Free energy of a spin-1/2 Heisenberg cluster of seven sites

Quantum spins a, b, c, d, e, f, g of size 1/2 have H = ΣJ S·S′ = a·b + a·c + a·d + a·e + a·f − 2 (b·c + c·d + c·f + d·e + f·g). With ħ and Boltzmann's constant 1, bound F = −T ln Z at T = 1.

Bounds are rounded outwards (lower ones down, upper ones up), and the gaps between them come from the printed numbers.

There are 2⁷ = 128 states. With X = S(S + 1) = 3/4, the means mₙ of Hⁿ over them are m₁ = 0, m₂ = ΣJ²XX′/3 = (5×(3/4)² + 5×4×(3/4)²)/3 = 75/16 and, with four triangles, abc, acd, acf and ade, m₃ = (2/3)ΣΠ(JX) − ΣJ³XX′/6 = (2/3)(−4×27/32) − (−315/16)/6 = 33/32. Exact integer traces give the next ones as 14493/256, 7245/256, 3753831/4096, 7048755/8192.

Adding angular momenta, a·(b + c + d + e + f) ≥ −7/4, −2 c·(b + f) ≥ −1, −2 d·(c + e) ≥ −1 and −2 f·g ≥ −1/2, so H ≥ −17/4. Likewise a·(b + c + d + e + f) ≤ 5/4, −2 c·(b + f) ≤ 2, −2 d·(c + e) ≤ 2 and −2 f·g ≤ 3/2, so H ≤ 27/4.

Z/128 is the mean over the spectrum of φ(x) = exp(−x), whose derivatives alternate in sign. A Gauss, Radau or Lobatto rule replaces the spectrum by a few weighted nodes with the same first K moments. It fixes none, one or both of those two ends as nodes, and the others are the roots of an orthogonal polynomial. By Hermite's remainder it overestimates Z if it has a node at −17/4, and otherwise underestimates it.
K = 2: Radau gives (75/364) φ(−17/4) + (289/364) φ(75/68) ≈ 14.445 + 0.264, so F ≥ −7.541.
   Radau gives (243/268) φ(−25/36) + (25/268) φ(27/4) ≈ 1.816 + 0.0001, so F ≤ −5.448.
K = 3: Lobatto gives 0.14896 φ(−17/4) + 0.8107 φ(57/128) + 0.04030 φ(27/4) ≈ 10.44 + 0.52 + 5×10⁻⁵, so F ≥ −7.247.
   Gauss, from the roots of 400x² − 88x − 1875, gives 0.5253707 φ(−2.057856) + 0.47463 φ(2.2779) ≈ 4.11321 + 0.04865, so F ≤ −6.277.
K = 4: Radau, from the roots of 7632x² − 18320x − 17421, gives 0.09256 φ(−17/4) + 0.6340 φ(−0.7293) + 0.2734 φ(3.130) ≈ 6.489 + 1.315 + 0.012, so F ≥ −6.909.
   Radau, from the roots of 21008x² + 21808x − 80121, gives 0.39484 φ(−2.5397) + 0.5872 φ(1.502) + 0.01792 φ(27/4) ≈ 5.005 + 0.131 + 2×10⁻⁵, so F ≤ −6.488.
K = 5: Lobatto, from the roots of 826608x² − 1168688x − 2249997, gives 0.08032 φ(−17/4) + 0.5548 φ(−1.088) + 0.3574 φ(2.502) + 0.007528 φ(27/4) ≈ 5.631 + 1.647 + 0.029 + 9×10⁻⁶, so F ≥ −6.841.
   Gauss, from the roots of 20976x³ − 6712x² − 251861x + 9831, gives 0.2066 φ(−3.329) + 0.6095 φ(0.03900) + 0.1839 φ(3.610) ≈ 5.766 + 0.586 + 0.005, so F ≤ −6.701.
K = 6: Radau, from the roots of x³ − 3.3754x² − 4.6727x + 7.4431, gives 0.066538 φ(−17/4) + 0.37041 φ(−1.7453) + 0.45078 φ(1.047) + 0.11227 φ(4.074) ≈ 4.665 + 2.122 + 0.158 + 0.002, so F ≥ −6.791.
   Radau, from the roots of x³ + 0.90944x² − 10.731x − 4.2202, gives 0.16074 φ(−3.5786) + 0.5822 φ(−0.3860) + 0.2531 φ(3.055) + 0.003944 φ(27/4) ≈ 5.758 + 0.856 + 0.012 + 5×10⁻⁶, so F ≤ −6.743.

Twenty traces took <0.01 s. Gaps are relative to −T ln 128 − F, which is 1.92 at the last row's midpoint, and K = 11 is skipped.
K | F ≥ | F ≤ | gap
6 | −6.791 | −6.743 | 2.5%
7 | −6.782 | −6.768 | 0.73%
8 | −6.7752 | −6.7720 | 0.17%
9 | −6.77446 | −6.77373 | 0.038%
10 | −6.77411 | −6.77394 | 0.0089%
12 | −6.7740649 | −6.7740598 | 0.00027%
13 | −6.77406375 | −6.77406297 | 4.1×10⁻⁵%
For the lower bound at K = 6, the bond-by-bond floor −25/4 gives −6.881, and the floor −4.23 from a certified diagonalization gives −6.790.

The susceptibility has χT = tr M²e^(−H/T)/Z, with M = ΣSᶻ. The same rules bound that trace, on the spectrum weighted by M², and it is divided by the opposite bound on Z. The mean of M² over all states is ΣX/3 = 7/4, that of M²H is (2/9)ΣJXX′ = −5/8, and higher powers of H give 473/64, −197/32, 88195/1024, −236115/2048. With K = 12:
T | F ≥ | F ≤ | χT ≥ | χT ≤
4 | −19.978 | −19.977 | 1.880 | 1.881
2 | −10.795 | −10.794 | 1.973 | 1.974
1 | −6.775 | −6.774 | 2.151 | 2.152
1/2 | −5.265 | −5.263 | 2.502 | 2.509
1/4 | −4.70 | −4.68 | 2.71 | 2.95